An entropy bound for a polygonal well

(a) A particle in the plane has H = −∇² + N (ħ²/2m = 1), where N = max[|−3x|, |−3x − 3y|, |−2x − 3y|, |x − 2y|]. Enclose its lowest energy E₀.
(b) As in (a), with N = max[|−6x|, |−3x − 3y|, |−2x − 3y|, |x − 2y|].

Bounds are rounded outwards (lower ones down, upper ones up). Percentage gaps come from the rounded numbers as printed.

(a) Cut the polygon N ≤ 1 into triangles from the origin, which come in opposite pairs. Half of the polygon's sides are
  −3x = 1 from (−1/3, 1/3) to (−1/3, 0): area 1/18, |∇N|² = 9
  −3x − 3y = 1 from (−1/3, 0) to (0, −1/3): area 1/18, |∇N|² = 18
  −2x − 3y = 1 from (0, −1/3) to (1/7, −3/7): area 1/42, |∇N|² = 13
  x − 2y = 1 from (1/7, −3/7) to (1/3, −1/3): area 1/21, |∇N|² = 5
So its area is A = 2(1/18 + 1/18 + 1/42 + 1/21) = 23/63, and |∇N|² has the mean μ = 2(1/2 + 1 + 13/42 + 5/21)/(23/63) = 258/23.

The logarithmic Sobolev inequality and Gibbs's principle give βE₀ ≥ 2 + ln(πβ/Z) for every β > 0, where Z = ∫exp(−βN) = 2A/β². The best β makes the right side 3. The logarithmic Sobolev bound is E₀ ≥ 3(π/(2eA))^(1/3) = 3(63π/(46e))^(1/3) > 3.49.

The state exp(−aN²/2) has the energy μa + √(π/(4a)). The best width of the trial state gives E₀ ≤ 3(πμ/16)^(1/3) = 3(129π/184)^(1/3) < 3.91.

So 3.49 ≤ E₀ ≤ 3.91, a gap of 11% of the upper bound. A grid gives about 3.67 (uncertified).

(b) Half of the polygon's sides are
  −6x = 1 from (−1/6, 5/12) to (−1/6, −1/6): area 7/144, |∇N|² = 36
  −3x − 3y = 1 from (−1/6, −1/6) to (0, −1/3): area 1/36, |∇N|² = 18
  −2x − 3y = 1 from (0, −1/3) to (1/7, −3/7): area 1/42, |∇N|² = 13
  x − 2y = 1 from (1/7, −3/7) to (1/6, −5/12): area 1/168, |∇N|² = 5
So its area is A = 2(7/144 + 1/36 + 1/42 + 1/168) = 107/504, and |∇N|² has the mean μ = 2(7/4 + 1/2 + 13/42 + 5/168)/(107/504) = 2610/107.

The logarithmic Sobolev bound is E₀ ≥ 3(π/(2eA))^(1/3) = 3(252π/(107e))^(1/3) > 4.18.

The best width of the trial state gives E₀ ≤ 3(πμ/16)^(1/3) = 3(1305π/856)^(1/3) < 5.06.

So 4.18 ≤ E₀ ≤ 5.06, a gap of 17% of the upper bound. A grid gives about 4.51 (uncertified).